Which operators carry a lower bound: one C–C σ bond and one C–N σ bond of the molecule CC1CCN1 with its C2–N bond stretched to 2.30 Å

The molecule C₄H₉N (SMILES CC1CCN1, with its heavy atoms numbered from the left), with its C2–N bond stretched from 1.47 to 2.30 Å. Bond lengths in Å: C2–C3 1.52. We keep 4 electrons in 4 localized RHF/6-31G orbitals, and freeze the other 36. Filled in the mean field: 1 = σ(C2–C3), 2 = σ(C2–N). Empty: 3 = σ*(C2–N), 4 = σ*(C2–C3).

Let a_p and b_p remove an up and a down electron from orbital p, and E_pq = a_p†a_q + b_p†b_q. Then H = Σ h_pq E_pq + ½ Σ (pq|rs) (E_pq E_rs − δ_qr E_ps) is defined by these rounded integrals, with h_pq = h_qp and (pq|rs) = (qp|rs) = (rs|pq). Any others are set to zero. That can drop small repulsion integrals, apart from their mean field, which we add to h. With that and the rounding, this H is only a model of the active space. Energies are in millihartree.
h11 = −2070, h22 = −1456, h33 = −1358, h44 = −1114, h12 = −65, h13 = −48, h14 = −86, h23 = −121, h24 = −24, h34 = −20
(11|11) = 691, (11|22) = 318, (11|33) = 421, (11|44) = 628, (22|22) = 485, (22|33) = 431, (22|44) = 306, (33|33) = 498, (33|44) = 409, (44|44) = 622
(12|12) = 12, (13|13) = 27, (14|14) = 153, (23|23) = 154, (24|24) = 8, (34|34) = 23
(11|12) = −3, (11|13) = 6, (11|14) = 17, (11|23) = 106, (11|24) = 15, (11|34) = −3, (22|12) = 18, (22|13) = 21, (22|14) = 38, (22|23) = −75, (22|34) = 20, (33|12) = 11, (33|13) = 12, (33|14) = 92, (33|23) = 39, (33|24) = 2, (33|34) = 8, (44|12) = −4, (44|13) = 5, (44|14) = −5, (44|23) = 102, (44|24) = 14, (44|34) = −4
(12|13) = 17, (12|14) = 6, (12|24) = 7, (12|34) = 15, (13|24) = 13, (13|34) = 23, (14|23) = 48, (14|24) = −5, (23|24) = 8, (23|34) = −9, (24|34) = 12

E₀ is the lowest energy of this finite-basis H for 4 electrons with total spin 0. ⟨H⟩ is linear in the moments γ_pq = ⟨E_pq⟩ and Γ(pq|rs) = ⟨E_pq E_rs⟩ − δ_qr γ_ps, the spin-free one- and two-electron reduced density matrices (RDMs). As H is real, we can take the state to be real, with γ_pq = γ_qp and Γ(pq|rs) = Γ(rs|pq) = Γ(qp|sr). Minimizing ⟨H⟩ over all values of the moments that meet a chosen set of necessary conditions is a semidefinite program, and gives a lower bound (the variational 2-RDM method, or bootstrap).

Our operators are the excitations E_pq, the triplet excitations M_pq = √6 b_p†a_q, the singlet pairs S_pq = b_q a_p + b_p a_q, the triplet pairs T_pq = √6 a_q a_p, the hole pairs S† and T†, and c_p = √2 a_p and c†. The square roots only clear fractions. Averaging a state over all directions of its spin leaves γ and Γ unchanged, so we always do so, for trial states too. Then γ and Γ determine the averages of our operators' products, through ⟨a_p†a_q⟩ = γ_pq/2, ⟨a_p†b_r†b_s a_q⟩ = [2Γ(pq|rs) + Γ(ps|rq)]/6 and ⟨a_p†a_r†a_s a_q⟩ = [Γ(pq|rs) − Γ(ps|rq)]/6, and the same with a and b exchanged.

The N-representability conditions that we impose are:
- Sum rules, two for the number of electrons and one for the total spin: Σ γ_pp = 4, Σ_r Γ(pq|rr) = 3γ_pq and Σ_r Γ(pr|rq) = 0.
- The square O†O has ⟨O†O⟩ ≥ 0 for every real combination O of the operators in a chosen basis, so that their moment matrix ⟨A†B⟩ is positive semidefinite. It has a block for each type of operator, and the constant 1 counts as type E. Complete blocks give the P (S, T), Q (S†, T†) and G (E, M) conditions.

For a cubic operator O, the three-body terms cancel in the anticommutator {O†, O} = O†O + OO†, which we take as its square. So ⟨{O†, O}⟩ ≥ 0 is one more condition on the same moments (Erdahl). Cubic operators in the basis get blocks of their own, with entries ⟨{A†, B}⟩. The blocks Ec and Ma hold the products E_pq c_r (spin 1/2) and M_pq a_r (spin 3/2), and if complete they give the T2 condition. Sc and Ta hold S_pq c_r (spin 1/2) and T_pq a_r (spin 3/2), and give T1. Not all are independent, as S_pq c_r + S_qr c_p + S_rp c_q = 0.

This H is small enough to diagonalize, so we do that first. To make a trial state, we take the main kets of the exact lowest state, and optimize and round their amplitudes. This trial state, which we don't normalize, gives an upper bound. In its kets, pq creates the singlet pair a_p†b_q† + a_q†b_p†, and pp creates a_p†b_p†.
ψ = 1000|11 22⟩ − 272|11 33⟩ − 83|22 44⟩ + 77|11 23⟩ + 24|33 44⟩ + 21|12 34⟩ − 17|12 33⟩ + 15|14 33⟩ − 15|22 33⟩ − 12|14 23⟩ − 9|14 22⟩ − 8|11 34⟩ − 7|23 44⟩ − 5|12 44⟩ − 4|13 22⟩ + 3|24 33⟩
Its energy is U ≈ −4687.832, and its correlation energy, counted from its first ket, is 60. The orbitals hold 1.98, 1.85, 0.15 and 0.02 electrons. By the gap we mean U minus the lower bound, and by a gain or loss a rise or fall of the lower bound. We also use E₀ to judge our progress and decide when to stop.

With every linear and quadratic operator in the basis the gap is 2.070, and we keep those throughout. We start with all 116 cubic operators as well. The bound is then −4687.873, and the gap is 0.041. The question is which of our operators the bound needs, if we let the gap grow to a limit of about 1.3. Choices are made before rounding, and ties or very near ties are broken arbitrarily. Gains, losses and computed bounds follow from the rounded gaps, so a very small gain or loss shows as zero. Moments, matrix entries, weights and other diagnostics are each rounded from unrounded values, so they can disagree in the last digits, or show as zero when small. Numbers are computed in floating point unless they are called proved. Proved bounds are rounded outwards, and the windows between them come from the printed numbers, as do percentages. By the minimizer we mean the optimal moments, taken near their analytic centre if they aren't unique.

block | operators | gap without it | gap with no other cubic block
Ec | 64 | 0.159 | 0.043
Ma | 24 | 0.041 | 0.159
Sc | 24 | 0.041 | 0.159
Ta | 4 | 0.041 | 2.070

To make the search smaller, we first try removing each whole block, largest first, and do so unless the total loss would be too great. That removes blocks Ec, Ma and Ta, which leaves a gap of 0.159. We then try removing each operator in turn, and drop S11c4, S13c2, S13c4, S24c1, S24c3 and S33c1, which add little. That leaves a gap of 0.162. From here we remove one operator at a time. Removing an operator is like adding an infinite ε to its diagonal entry in the moment matrix. As ε grows, the bound falls at the rate Z, the operator's diagonal entry in the certificate's Gram matrix. But Z shrinks as other operators take over, at first over the range r = −Z/(dZ/dε). So Zr is a rough guide to the loss. It is usually too low, and far too low if the others can't take over fully. One extra solve gives Z and r for every operator, from the interior-point solver's Hessian on the central path at a barrier weight of gap/200. The first time, we try every removal by solving again. After that we try the four with the least Zr, five at random, and those that lost least when last tried. We take the one that loses least, and the tables show it with a random sample of the others that we tried.

Next we remove S22c3, which leaves a gap of 0.164.

With 17 operators left, the gap is 0.164. We try 11 removals, and show 7.
operator | Z | r | Zr | loss
S11c3 | 1.0 | 0.0056 | 0.006 | 0.009
S14c2 | 41 | 0.000078 | 0.003 | 0.005
S14c3 | 51 | 0.00012 | 0.006 | 0.004
S23c4 | 110 | 0.00026 | 0.029 | 0.036
S34c1 | 105 | 0.00017 | 0.018 | 0.173
S44c1 | 39 | 0.00021 | 0.008 | 0.018
S44c3 | 0.030 | 0.23 | 0.007 | 0.021
We remove S14c3, which takes three electrons from σ(C2–C3), σ*(C2–N) and σ*(C2–C3). That makes S23c1 matter more: its loss rises from 0.026 to 0.074.

With 16 operators left, the gap is 0.168. We try 13 removals, and show 6.
operator | Z | r | Zr | loss
S12c3 | 53 | 0.00068 | 0.036 | 0.045
S12c4 | 41 | 0.00029 | 0.012 | 0.105
S22c1 | 0.31 | 0.13 | 0.040 | 0.056
S33c4 | 0.18 | 0.064 | 0.012 | 0.021
S34c1 | 116 | 0.00085 | 0.10 | 0.366
S34c2 | 70 | 0.00021 | 0.015 | 0.015
We remove S34c2, which takes three electrons from σ(C2–N), σ*(C2–N) and σ*(C2–C3). That makes S23c1 matter more: its loss rises from 0.074 to 0.252.

With 15 operators left, the gap is 0.183. We try 10 removals, and show 6.
operator | Z | r | Zr | loss
S12c3 | 63 | 0.0017 | 0.11 | 0.090
S14c2 | 105 | 0.00039 | 0.041 | 0.109
S33c4 | 0.10 | 0.11 | 0.011 | 0.020
S34c1 | 137 | 0.0019 | 0.26 | 0.483
S44c1 | 12 | 0.00071 | 0.009 | 0.025
S44c2 | 1.1 | 0.10 | 0.11 | 0.288
We remove S33c4, which takes three electrons from σ*(C2–N) and σ*(C2–C3).

With 14 operators left, the gap is 0.203. We try 10 removals, and show 7.
operator | Z | r | Zr | loss
S12c3 | 56 | 0.0018 | 0.10 | 0.127
S12c4 | 70 | 0.00066 | 0.046 | 0.211
S14c2 | 104 | 0.00039 | 0.041 | 0.109
S22c1 | 0.44 | 1.6 | 0.70 | 0.292
S23c1 | 138 | 0.0086 | 1.2 | 0.282
S23c4 | 13 | 0.0048 | 0.062 | 0.080
S44c1 | 24 | 0.0015 | 0.036 | 0.053
We remove S44c1, which takes three electrons from σ(C2–C3) and σ*(C2–C3). That makes S23c1 matter more: its loss rises from 0.282 to 0.433.

With 13 operators left, the gap is 0.256. We try 6 removals.
operator | Z | r | Zr | loss
S12c4 | 53 | 0.0025 | 0.13 | 0.219
S14c2 | 91 | 0.00077 | 0.070 | 0.124
S22c4 | 1.7 | 0.057 | 0.10 | 0.077
S23c4 | 10 | 0.0067 | 0.067 | 0.074
S33c2 | 96 | 0.0070 | 0.67 | 0.198
S44c2 | 1.2 | 0.14 | 0.17 | 0.346
We remove S23c4, which takes three electrons from σ(C2–N), σ*(C2–N) and σ*(C2–C3).
The new minimizer has Γ(22|23) = 0.1442 (0.1419 in ψ; coefficient −150 in ⟨H⟩, counting every term with this moment) and Γ(23|44) = 0.0042 (0.0010 in ψ; coefficient 204 in ⟨H⟩). For A = S23c4, B = S23c1, C = S22c4 and D = S22c1,
⟨{A†, A}⟩ = 4 − 2γ22 − 2γ33 − 2γ44 + 2Γ(22|33) + Γ(22|44) + 2Γ(23|32) + Γ(33|44) = 0.0514
⟨{A†, B}⟩ = −2γ14 + Γ(14|22) + Γ(14|33) = −0.0004, ⟨{B†, B}⟩ = 4 − 2γ11 − 2γ22 − 2γ33 + Γ(11|22) + Γ(11|33) + 2Γ(22|33) + 2Γ(23|32) = 0.0518
⟨{A†, C}⟩ = −4γ23 + 4Γ(22|23) + 2Γ(23|44) = 0.1680, ⟨{B†, C}⟩ = 2Γ(14|32) = 0.0543, ⟨{C†, C}⟩ = 8 − 8γ22 − 4γ44 + 4Γ(22|22) + 4Γ(22|44) = 0.589
⟨{A†, D}⟩ = 2Γ(14|23) = −0.161, ⟨{B†, D}⟩ = −4γ23 + 2Γ(11|23) + 4Γ(22|23) = 0.568, ⟨{C†, D}⟩ = −4γ14 + 4Γ(14|22) = −0.021, ⟨{D†, D}⟩ = 8 − 4γ11 − 8γ22 + 4Γ(11|22) + 4Γ(22|22) = 7.29
So O = A + 0.8B − 0.4C − 0.04D has ⟨{O†, O}⟩ = −0.0035, against 0.0037 in ψ.

With 12 operators left, the gap is 0.330. We try 8 removals, and show 7.
operator | Z | r | Zr | loss
S11c2 | 0.043 | 3.3 | 0.14 | 0.244
S12c3 | 55 | 0.0059 | 0.32 | 0.309
S12c4 | 52 | 0.0033 | 0.17 | 0.204
S14c2 | 133 | 0.0016 | 0.21 | 0.160
S22c4 | 0.47 | 0.16 | 0.075 | 0.117
S33c2 | 84 | 0.0047 | 0.39 | 0.177
S34c1 | 158 | 0.0076 | 1.2 | 0.584
We remove S22c4, which takes three electrons from σ(C2–N) and σ*(C2–C3).

With 11 operators left, the gap is 0.447. We try 9 removals, and show 7.
operator | Z | r | Zr | loss
S11c2 | 0.059 | 4.3 | 0.25 | 0.457
S12c4 | 25 | 0.0023 | 0.058 | 0.109
S14c2 | 102 | 0.00080 | 0.082 | 0.101
S33c2 | 96 | 0.0039 | 0.37 | 0.267
S34c1 | 155 | 0.010 | 1.6 | 0.746
S44c2 | 1.5 | 0.18 | 0.27 | 0.514
S44c3 | 0.024 | 2.7 | 0.065 | 0.108
We remove S14c2, which takes three electrons from σ(C2–C3), σ(C2–N) and σ*(C2–C3).
The new minimizer has Γ(12|31) = −0.106 (−0.103 in ψ; coefficient 34 in ⟨H⟩) and Γ(22|44) = 0.0266 (0.0287 in ψ). For A = S14c2, B = S34c1, C = S11c3 and D = S44c3,
⟨{A†, A}⟩ = 4 − 2γ11 − 2γ22 − 2γ44 + Γ(11|22) + 2Γ(11|44) + 2Γ(14|41) + Γ(22|44) = 0.0124
⟨{A†, B}⟩ = γ23 + Γ(12|31) − Γ(23|44) − Γ(24|43) = −0.0066, ⟨{B†, B}⟩ = 4 − 2γ11 − 2γ33 − 2γ44 + Γ(11|33) + Γ(11|44) + 2Γ(33|44) + 2Γ(34|43) = 0.0123
⟨{A†, C}⟩ = 2Γ(14|32) = 0.061, ⟨{B†, C}⟩ = 2γ14 − 2Γ(11|14) − 2Γ(13|34) − 2Γ(14|33) = 0.037, ⟨{C†, C}⟩ = 8 − 8γ11 − 4γ33 + 4Γ(11|11) + 4Γ(11|33) = 0.62
⟨{A†, D}⟩ = 2Γ(14|23) = −0.181, ⟨{B†, D}⟩ = 2γ14 + 2Γ(13|34) − 2Γ(14|44) = −0.05, ⟨{C†, D}⟩ = 4Γ(14|14) = −0.67, ⟨{D†, D}⟩ = 8 − 4γ33 − 8γ44 + 4Γ(33|44) + 4Γ(44|44) = 7.34
So O = A + 0.8B − 0.1C + 0.02D has ⟨{O†, O}⟩ = −0.0054, against 0.0015 in ψ.

With 10 operators left, the gap is 0.548. We try 6 removals, and show 5.
operator | Z | r | Zr | loss
S11c2 | 0.055 | 5.3 | 0.29 | 0.548
S11c3 | 0.61 | 0.18 | 0.11 | 0.189
S12c4 | 6.6 | 0.0046 | 0.030 | 0.058
S33c2 | 131 | 0.029 | 3.8 | 0.549
S44c3 | 0.016 | 3.0 | 0.048 | 0.084
We remove S12c4, which takes three electrons from σ(C2–C3), σ(C2–N) and σ*(C2–C3). That makes S44c2 matter more: its loss rises from 0.488 to 0.790.
The new minimizer has γ33 = 0.1530 (0.1522 in ψ). For A = S33c2, B = S12c4, C = S11c2 and D = S22c1,
⟨{A†, A}⟩ = 8 − 4γ22 − 8γ33 + 4Γ(22|33) + 4Γ(33|33) = 0.00427
⟨{A†, B}⟩ = −2Γ(13|43) = 0.00166, ⟨{B†, B}⟩ = 4 − 2γ11 − 2γ22 − 2γ44 + 2Γ(11|22) + Γ(11|44) + 2Γ(12|21) + Γ(22|44) = 0.0155
⟨{A†, C}⟩ = 4Γ(13|13) = −0.1294, ⟨{B†, C}⟩ = 2γ14 − 2Γ(11|14) + 2Γ(12|24) = 0.044, ⟨{C†, C}⟩ = 8 − 8γ11 − 4γ22 + 4Γ(11|11) + 4Γ(11|22) = 7.33
⟨{A†, D}⟩ = −4Γ(13|23) = −0.1173, ⟨{B†, D}⟩ = 2γ24 + 2Γ(12|41) − 2Γ(22|24) = 0.005, ⟨{C†, D}⟩ = 4γ12 − 4Γ(11|12) − 4Γ(12|22) = 0.00, ⟨{D†, D}⟩ = 8 − 4γ11 − 8γ22 + 4Γ(11|22) + 4Γ(22|22) = 7.30
So O = A − 0.2B + 0.02C + 0.016D has ⟨{O†, O}⟩ = −0.00029, against 0.00085 in ψ.

With 9 operators left, the gap is 0.606. We try 7 removals.
operator | Z | r | Zr | loss
S11c2 | 0.064 | 5.7 | 0.36 | 0.731
S11c3 | 0.29 | 0.27 | 0.078 | 0.151
S12c3 | 68 | 0.019 | 1.3 | 0.387
S22c1 | 0.25 | 1.9 | 0.48 | 0.495
S23c1 | 100 | 0.017 | 1.7 | 0.375
S44c2 | 1.2 | 0.37 | 0.44 | 0.790
S44c3 | 0.0089 | 3.4 | 0.030 | 0.056
We remove S44c3, which takes three electrons from σ*(C2–N) and σ*(C2–C3).

With 8 operators left, the gap is 0.662. We try 8 removals.
operator | Z | r | Zr | loss
S11c2 | 0.065 | 5.8 | 0.38 | 0.737
S11c3 | 0.39 | 0.32 | 0.12 | 0.241
S12c3 | 67 | 0.018 | 1.2 | 0.375
S22c1 | 0.26 | 1.8 | 0.47 | 0.452
S23c1 | 100 | 0.016 | 1.6 | 0.359
S33c2 | 115 | 0.028 | 3.2 | 0.625
S34c1 | 112 | 0.048 | 5.4 | 0.998
S44c2 | 1.1 | 0.38 | 0.42 | 0.746
We remove S11c3, which takes three electrons from σ(C2–C3) and σ*(C2–N).
The new minimizer has Γ(34|43) = −0.0011 (0.0008 in ψ; coefficient 23 in ⟨H⟩) and γ33 = 0.1541 (0.1522 in ψ). For A = S34c1, B = S44c2, C = S11c3 and D = S11c2,
⟨{A†, A}⟩ = 4 − 2γ11 − 2γ33 − 2γ44 + Γ(11|33) + Γ(11|44) + 2Γ(33|44) + 2Γ(34|43) = 0.0117
⟨{A†, B}⟩ = 2Γ(12|34) = −0.0725, ⟨{B†, B}⟩ = 8 − 4γ22 − 8γ44 + 4Γ(22|44) + 4Γ(44|44) = 0.63
⟨{A†, C}⟩ = 2γ14 − 2Γ(11|14) − 2Γ(13|34) − 2Γ(14|33) = 0.0432, ⟨{B†, C}⟩ = 0, ⟨{C†, C}⟩ = 8 − 8γ11 − 4γ33 + 4Γ(11|11) + 4Γ(11|33) = 0.63
⟨{A†, D}⟩ = −2Γ(13|24) − 2Γ(14|23) = 0.213, ⟨{B†, D}⟩ = 4Γ(14|14) = −0.67, ⟨{C†, D}⟩ = −4γ23 + 4Γ(11|23) = 0.42, ⟨{D†, D}⟩ = 8 − 8γ11 − 4γ22 + 4Γ(11|11) + 4Γ(11|22) = 7.33
So O = A + 0.1B − 0.06C − 0.02D has ⟨{O†, O}⟩ = −0.0013, against 0.0016 in ψ.

With 7 operators left, the gap is 0.903. We try 6 removals.
operator | Z | r | Zr | loss
S11c2 | 0.083 | 5.5 | 0.46 | 0.710
S12c3 | 60 | 0.016 | 1.0 | 0.336
S22c1 | 0.27 | 1.6 | 0.43 | 0.453
S23c1 | 98 | 0.014 | 1.4 | 0.332
S33c2 | 109 | 0.019 | 2.1 | 0.596
S44c2 | 1.0 | 0.37 | 0.37 | 0.645
We remove S23c1, which takes three electrons from σ(C2–C3), σ(C2–N) and σ*(C2–N).
The new minimizer has Γ(11|33) = 0.292 (0.296 in ψ). For A = S23c1, B = S12c3 and C = S22c1,
⟨{A†, A}⟩ = 4 − 2γ11 − 2γ22 − 2γ33 + Γ(11|22) + Γ(11|33) + 2Γ(22|33) + 2Γ(23|32) = 0.0540
⟨{A†, B}⟩ = −2 + γ11 + γ22 + γ33 − Γ(11|22) − Γ(12|21) + Γ(13|31) − Γ(22|33) − Γ(23|32) = −0.0356, ⟨{B†, B}⟩ = 4 − 2γ11 − 2γ22 − 2γ33 + 2Γ(11|22) + Γ(11|33) + 2Γ(12|21) + Γ(22|33) = 0.0238
⟨{A†, C}⟩ = −4γ23 + 2Γ(11|23) + 4Γ(22|23) = 0.582, ⟨{B†, C}⟩ = 2γ23 + 2Γ(12|31) − 2Γ(22|23) = −0.297, ⟨{C†, C}⟩ = 8 − 4γ11 − 8γ22 + 4Γ(11|22) + 4Γ(22|22) = 7.31
So O = A + 0.8B − 0.05C has ⟨{O†, O}⟩ = −0.0039, against 0.00046 in ψ.

With 6 operators left, the gap is 1.235. We try 5 removals.
operator | Z | r | Zr | loss
S11c2 | 0.081 | 5.2 | 0.42 | 0.546
S12c3 | 0.63 | 0.014 | 0.009 | 0.007
S22c1 | 0.025 | 3.7 | 0.093 | 0.168
S33c2 | 87 | 0.0082 | 0.71 | 0.393
S44c2 | 1.0 | 0.32 | 0.32 | 0.555
We remove S12c3, which takes three electrons from σ(C2–C3), σ(C2–N) and σ*(C2–N).
The new minimizer has γ33 = 0.1528 (0.1522 in ψ) and Γ(13|22) = −0.017 (−0.012 in ψ; coefficient 42 in ⟨H⟩). For A = S33c2, B = S12c3, C = S11c2 and D = S22c1,
⟨{A†, A}⟩ = 8 − 4γ22 − 8γ33 + 4Γ(22|33) + 4Γ(33|33) = 0.00467
⟨{A†, B}⟩ = 2γ13 − 2Γ(12|23) − 2Γ(13|22) − 2Γ(13|33) = 0.00636, ⟨{B†, B}⟩ = 4 − 2γ11 − 2γ22 − 2γ33 + 2Γ(11|22) + Γ(11|33) + 2Γ(12|21) + Γ(22|33) = 0.0239
⟨{A†, C}⟩ = 4Γ(13|13) = −0.1455, ⟨{B†, C}⟩ = 2γ13 − 2Γ(11|13) + 2Γ(12|23) = 0.009, ⟨{C†, C}⟩ = 8 − 8γ11 − 4γ22 + 4Γ(11|11) + 4Γ(11|22) = 7.35
⟨{A†, D}⟩ = −4Γ(13|23) = −0.114, ⟨{B†, D}⟩ = 2γ23 + 2Γ(12|31) − 2Γ(22|23) = −0.297, ⟨{C†, D}⟩ = 4γ12 − 4Γ(11|12) − 4Γ(12|22) = 0.00, ⟨{D†, D}⟩ = 8 − 4γ11 − 8γ22 + 4Γ(11|22) + 4Γ(22|22) = 7.31
So O = A − 0.16B + 0.02C + 0.01D has ⟨{O†, O}⟩ = −0.00029, against 0.00071 in ψ.

Every removal that we try now would take the gap past our limit, so we stop. A check of all the removals shows that the cheapest, of S22c1, would raise it to 1.466. We end with these 5 cubic operators, for which the bound is −4689.074 and the gap is 1.242:
Block Sc: S11c2, S22c1, S33c2, S34c1, S44c2

Losses don't add. Two operators that can stand in for each other lose more together than the sum, and two that need each other lose less. We try all 10 pairs that share an orbital or a block. These are the three that lose most relative to the sum and the two that lose least:
A | B | without A | without B | without both
S11c2 | S33c2 | 0.541 | 0.387 | 0.627
S22c1 | S34c1 | 0.224 | 0.582 | 0.658
S33c2 | S34c1 | 0.387 | 0.582 | 0.828
S33c2 | S44c2 | 0.387 | 0.549 | 0.817
S34c1 | S44c2 | 0.582 | 0.549 | 0.625

For comparison, a greedy search upwards from no cubic operators picks these, with the gap after each: M32a3 and M41a3 → 1.669; M13a4 → 1.488; M31a4 → 1.070; M23a4 → 0.819.

The dual solution is a certificate: it writes ⟨H⟩ as the bound plus nonnegative terms, such as weighted squares. A term's slack is its value in ψ, so the slacks add up to the gap and show where the bound, or ψ, falls short. In a tight certificate, an operator's square can therefore have a large weight only if the operator nearly annihilates ψ. A certificate's split into squares isn't unique, so squares that we quote in different places can come from different splits.

The sum-of-squares certificate for the conditions that we chose, rounded to rational numbers and verified in exact arithmetic, proves E₀ ≥ −4689.075. These are some of its main squares:
weight | operator | slack
391 | E14 + 0.13 E33 + 0.12 E23 − 0.16 + … | 0.24
156 | M14 − 0.18 M33 − 0.12 M22 − 0.08 M41 + … | 0.07
145 | E22 + 0.88 E33 − 0.63 E23 − 1.96 + … | 0.22
76 | S22† − 0.44 S23† + 0.24 S33† + 0.12 S12† + … | 0.02
12 | M23 + 0.42 M22 − 0.25 M32 + 0.09 M33 + … | 0.02
99 | S34c1 + 0.1 S44c2 − 0.03 S33c2 + … | 0.19
To see why S22† and S33† go together, note that S22†|11 33⟩ = S33†|11 22⟩. These kets have amplitudes −272 and 1000 in ψ, so they cancel in S22† + 0.27 S33†. Its square averages to 0.0017 in ψ, against 0.27 for S22† alone.
Note that M23|11 33⟩ = −M32|11 22⟩. These kets have amplitudes −272 and 1000 in ψ, so they cancel in M23 − 0.27 M32. Its square averages to 0.0063 in ψ, against 0.41 for M23 alone.
Since S34c1 takes an electron from the nearly empty σ*(C2–C3), and its adjoint puts an electron into the nearly full σ(C2–C3), both nearly annihilate ψ, and its square averages to only 0.012 there.

With the trial state, we have proved −4689.075 ≤ E₀ ≤ −4687.832, a window of 1.243, or 2.1% of ψ's correlation energy. Our earlier diagonalization gave E₀ ≈ −4687.871, so the lower bound is off by 1.204 and the upper by 0.039.